Do 2pπ and 3dσ cross in OB¹²⁺?

An electron in ℝ³ has H = −½Δ − 8/r_A − 5/r_B in atomic units, with A and B fixed R apart. In ξ = (r_A+r_B)/R and η = (r_B−r_A)/R, the level 2pπ has axial angular momentum m = 1, no node in ξ and no node in η, and 3dσ has m = 0, no node in ξ and 2 nodes in η (the names are those of the united atom). Are their energies E(R) ever equal?

Bounds are rounded outwards (lower ones down, upper ones up). The column "apart by at least" and the percentage come from the printed bounds.

2pπ starts from charge 13's 2p as −169/8 + (169/3)R². At large R, 2pπ becomes A's n = 2 parabolic state with n₁ = 0, n₂ = 0, at −8. There it is about −8 − 5/R.
3dσ starts from charge 13's 3d as −169/18 − 4.769R². 1sσ, 2pσ and 3dσ never cross, so at large R they end at −32 (n = 1 on A), −25/2 (n = 1 on B) and −8 (n = 2 on A), 3dσ with parabolic numbers n₁ = 0, n₂ = 1. There it is about −8 − 5/R − 15/(8R²).
These series put 2pπ lower at small R and 3dσ lower at large R.

With E = −2p²/R², 2r_Ar_B(H−E) is the sum of X = −∂(ξ²−1)∂ + m²/(ξ²−1) + p²(ξ²−1) − 13Rξ on ξ > 1 and Y = −∂(1−η²)∂ + m²/(1−η²) + p²(1−η²) − 3Rη on |η| < 1. 2pπ pairs X's lowest eigenvalue α with Y's lowest β, and 3dσ the lowest with the third. As α + β grows with p and vanishes at the level, a level is above a trial energy exactly when its α + β > 0 there. On Laguerre and Legendre series, X and Y are diagonal plus a sum of squares. Dropping the squares beyond a cut gives exact floors under α and β, and zeroing the coefficients beyond it gives ceilings.
At R = 0.7 and p = 1.8, 2pπ has α ≤ −5.1 and β ≤ 4.3, so α + β ≤ −0.8; 3dσ has α ≥ −7.4 and β ≥ 7.6, so α + β ≥ 0.2. So 2pπ < −2(1.8/0.7)² < 3dσ.
At R = 1.1 and p = 2.8, 2pπ has α ≥ −6.4 and β ≥ 6.8, so α + β ≥ 0.4; 3dσ has α ≤ −10.48 and β ≤ 10.27, so α + β ≤ −0.21. So 3dσ < −2(2.8/1.1)² < 2pπ.
Hence they cross between 0.7 and 1.1. At 1.1, cuts at N Laguerre and L Legendre terms give:
N | L | 3dσ | 2pπ | apart by at least | time
2 | 4 | [−16.2, −12.7] | [−12.9, −12.4] | overlap | 20 ms
2 | 6 | [−13.39, −13.25] | [−12.45, −12.44] | 0.8 | 20 ms

Bisecting [0.7, 1.1], with cuts that enclose each level to 1/30 of their difference before rounding:
R | 2pπ | 3dσ | lower | N, L (each the larger of the two levels')
0.9 | [−13.350, −13.348] | [−13.269, −13.267] | 2pπ | 3, 7
1 | [−12.88, −12.86] | [−13.35, −13.33] | 3dσ | 2, 7
0.95 | [−13.10, −13.09] | [−13.33, −13.32] | 3dσ | 3, 7
0.92 | [−13.246, −13.245] | [−13.297, −13.294] | 3dσ | 3, 7
0.91 | [−13.297, −13.296] | [−13.283, −13.281] | 2pπ | 3, 8
0.915 | [−13.272, −13.270] | [−13.289, −13.288] | 3dσ | 3, 8
0.912 | [−13.2864, −13.2863] | [−13.2848, −13.2846] | 2pπ | 3, 9
A crossing lies in [0.912, 0.915], a range of 0.33%. The product RE falls as R grows, by the virial theorem, so the energy there is between 0.915×(−13.271)/0.912 ≥ −13.315 and 0.912×(−13.286)/0.915 ≤ −13.242, using long cuts for 2pπ's floor at 0.915 and its ceiling at 0.912.

There, uncertified, 2pπ has kinetic energy 8.59, ⟨ξ⟩ = 1.51 and ⟨η⟩ = 0.39 in its eigenfunctions of X and Y, and 3dσ has 14.50, 1.30 and 0.01, so the slopes differ by 5.91/0.912 ≈ 6.5.

Since RE falls, on a stretch [x, y] the difference 2pπ − 3dσ is at least (y × 2pπ's floor at y − x × 3dσ's ceiling at x)/y:
on [2.4, 2.5], (2.4×10.48 − 2.5×9.99)/2.5 ≥ 0.0708;
on [2.3, 2.4], (2.3×10.61 − 2.4×10.07)/2.4 ≥ 0.0979;
on [2.19, 2.3], (2.19×10.78 − 2.3×10.16)/2.3 ≥ 0.104;
on [2.07, 2.19], (2.07×10.98 − 2.19×10.26)/2.19 ≥ 0.118;
on [1.94, 2.07], (1.94×11.23 − 2.07×10.39)/2.07 ≥ 0.134;
on [1.8, 1.94], (1.8×11.54 − 1.94×10.55)/1.94 ≥ 0.157;
on [1.65, 1.8], (1.65×11.91 − 1.8×10.75)/1.8 ≥ 0.167;
on [1.1, 1.124], (1.1×13.26 − 1.124×12.36)/1.124 ≥ 0.616.
With 4 more such stretches, not shown, that excludes a crossing from 1.1 to 2.5.